The saturation field of a spin-(½, 3/2, ½) Heisenberg strip with three sites, one triangle and one square per cell

Each cell n ∈ ℤ has spins aₙ, bₙ and cₙ of lengths ½, 3/2 and ½ (ħ = 1), and

H = H₀ − h Sᶻ_total, with H₀ = Σₙ [aₙ·bₙ + bₙ·cₙ + 0.25 (aₙ·cₙ + cₙ·aₙ₊₁) + cₙ·aₙ₊₂].

Bracket h_sat, the least h at which the polarized state is a ground state.

Upper bounds are rounded up.

The polarized state has ⟨H₀⟩ = 2 × 3/4 + 2 × 0.25 × 1/4 + 1/4 = 1.875 per cell. A magnon (one spin lowered by a step) of momentum k costs an eigenvalue of h + T, where the Hermitian matrix T has

T_aa = −2.25, T_bb = −1, T_cc = −2.25, T_ab = 0.5√3, T_ac = 0.125 + 0.125 e^(−ik) + 0.5 e^(−2ik), T_bc = 0.5√3.

With u = cos k, det(h + T) = h³ − 5.5h² − 0.25u²h − (5/32)uh + (253/32)h + 1.75u² + (11/32)u − 67/32. This is h(h − 3)(h − 2.5) at k = 0 and (h − 2.75)(h² − 2.75h + 0.25) at k = π. Over all k, the largest root in h occurs at k ≈ 0.471π. Below it a magnon lowers the energy, so h_sat ≥ h₁ ≈ 3.29269.

For each spin let ν = s − Sᶻ and β = S⁺/√(2s). Then, summing the quadratic form over sites, H = const + β†(h + T)β + V, with

V = Σₙ [ν(aₙ)ν(bₙ) + ν(bₙ)ν(cₙ) + 0.25 [ν(aₙ)ν(cₙ) + ν(cₙ)ν(aₙ₊₁)] + ν(cₙ)ν(aₙ₊₂) + (h − 1) ν(bₙ)(ν(bₙ) − 1)/3].

Every part is nonnegative at h₁, so h_sat = h₁ exactly.

For comparison, H is the sum of the translates of

K = a₂·b₂ + b₂·c₂ + (1/4) a₂·c₂ + (1/8) (c₁·a₂ + c₂·a₃) + c₁·a₃ − h[(1/2) (aᶻ₂ + aᶻ₃ + cᶻ₁ + cᶻ₂) + bᶻ₂],

whose polarized state lies below all its states with 1, 2, 3 and 4 magnons beyond h ≈ 4.0975, 3.574, 3.035 and 1.816 respectively (no larger number needs more than the highest of these), so h_sat ≤ 4.098. Adding to K the best terms that cancel between translates gives 3.29270.

With coupling g on aₙ·bₙ + bₙ·cₙ + cₙ·aₙ₊₂, the cluster a₁…a₃ confirms each h₁ as h_sat to 0.00001:

g | h₁ | reached at
−1 | (−9 + √97)/8 ≈ 0.1061 | k = π
0.25 | 1.125 | k = 0
0.5 | 1.75 | k = 0
1.5 | 4.8810 | k ≈ 0.487π
2 | 6.4722 | k ≈ 0.492π
3 | 9.6566 | k ≈ 0.495π